Zero-point isotope shift between ²⁴Mg⁷⁴Ge and ²⁶Mg⁷⁴Ge

The ³Σ⁻ state of ²⁴Mg⁷⁴Ge, not rotating and with electron spin ignored, is modelled in cm⁻¹ on the whole line by

H = −2.0945 d²/dx² + V, V = 8270y² + 900y³ − 400y⁴ − 600y⁵, y = 1 − e⁻ˣ < 1.

Here x = 1.5(r − 2.582) for a bond length r in Å, and the reduced mass 18.1092 u gives the kinetic coefficient K = 2.0945. V was fitted to CCSD(T)/def2-TZVPP energies from 2.30 to 3.13 Å (rms error 0.6 cm⁻¹ about its unrounded minimum) and made to keep a single well outside that range; the rounded numbers define H.

For ²⁶Mg⁷⁴Ge (reduced mass 19.2251 u) V is the same and K = 1.97292. With E(K) the lowest eigenvalue, bound Δ = E(2.0945) − E(1.97292), and the rms spread of r in ²⁴Mg⁷⁴Ge. All claims are about this model, not about experiment.

Bounds, including derived ones and any figure marked "at least", are rounded outwards (lower ones down, upper ones up). Percentages of Δ come from the printed bounds, and ⟨V⟩ is the printed upper bound less the kinetic energy.

Sturm's theorem gives V ≥ 7590.5(y + 0.00142)² − 0.183, a Morse curve, so at each K used below

E(K) ≥ 1.00142√(7590.5K) − K/4 − 0.183.

This is 125.56 for ²⁴Mg⁷⁴Ge and 121.87 for ²⁶Mg⁷⁴Ge. The state exp(−px − be⁻ˣ) has kinetic energy Kp/2. For ²⁴Mg⁷⁴Ge, p = 62.28 and b = 62.7 give 65.22273 and ⟨V⟩ ≈ 65.83436, so E ≤ 131.05709, with energy variance 2.367. For ²⁶Mg⁷⁴Ge, p = 64.18 and b = 64.6 give 63.31100 and ⟨V⟩ ≈ 63.90125, so E ≤ 127.21225, with energy variance 2.165. From V ≥ 7600(y + 0.003)² − 1, the next levels are at least 373.9 and 363. Temple's inequality subtracts 2.367/242.84 and 2.165/235.79, leaving the lower bounds 131.04733 and 127.20306.

Subtracting gives −2 ≤ Δ ≤ 10 with the Morse bound, which does not even fix the sign. But H is linear in K, so E(K) is concave, and the slope Δ/0.12158 lies between those of chords reaching a distance h further out on either side, to fictitious masses. Errors in E are then multiplied by 0.12158/h, while curvature costs more as h grows. With h = 1, the Morse formula gives E(3.0945) ≥ 152.52 and E(0.97292) ≥ 85.63, so

(152.52 − 131.05709)/1 ≤ Δ/0.12158 ≤ (127.21225 − 85.63)/1, or 2.6 ≤ Δ ≤ 5.1.

The table repeats this with three grades of bound on E, each also calculated at the fictitious masses. The last multiplies the trial state by a sextic in y (4 ms per mass), which gives [131.0541468, 131.0541469] and [127.2094731, 127.2094732] for the two real ones.

Δ from | Morse | Temple | Temple, 7 functions
subtraction | [−2, 10] | [3.835, 3.855] | [3.8446736, 3.8446738]
h = 1 | [2.6, 5.1] | [3.4, 4.6] | [3.4, 4.6]
h = 0.3 | [1.2, 6.1] | [3.65, 4.07] | [3.65, 4.07]
h = 0.08 | [−5, 12] | [3.73, 3.96] | [3.75, 3.95]
h = 0.02 | [−30, 37] | [3.71, 3.98] | [3.77, 3.92]
h = 0.004 | [−164, 167] | [3.48, 4.19] | [3.78, 3.91]

With the Morse bound, chords at h = 1 narrow the width from 312% of Δ to 65%. With Temple's, subtraction (0.52% of Δ) beats the best chords (6.0%, at h = 0.08). With 7 functions, subtraction (5.2×10⁻⁶% of Δ) beats the best chords (3.4%, at h = 0.004). The table's best ends give 3.8446736 ≤ Δ ≤ 3.8446738 cm⁻¹. The harmonic rule √8270·(√2.0945 − √1.97292) = 3.87694 is too high by at least 0.032; less the Morse term 0.12158/4 it is 3.84655, too high by at least 0.0018.

The slope dE/dK is ⟨−d²/dx²⟩. Chords to K = 2.0945 ± 0.002, with 11 functions, put it between 31.1454 and 31.1605, so Heisenberg's inequality gives Var x ≥ 1/(4·31.1605). In the other direction, the sum rule Σₙ(Eₙ − E₀)|x₀ₙ|² = 2.0945 gives Var x ≤ 2.0945/(E₁ − E₀). From V ≥ 7670(y + 0.007)² − 5, E₂ ≥ 620, and Lehmann's method with 10 functions proves E₁ − E₀ ≥ 259.313. Dividing by the scale 1.5 Å⁻¹, the rms spread of r in ²⁴Mg⁷⁴Ge lies in [5.971, 5.992] pm. A grid solution has 5.982 pm, with 0.65% of the sum rule beyond n = 1 (both uncertified). The harmonic value 5.9469 pm is too low by at least 0.024 pm.

Gaps and ratios use the printed bounds unless stated. Intermediate decimals and uncertified values are each rounded from full precision, but the Morse term is subtracted from the harmonic rule as printed.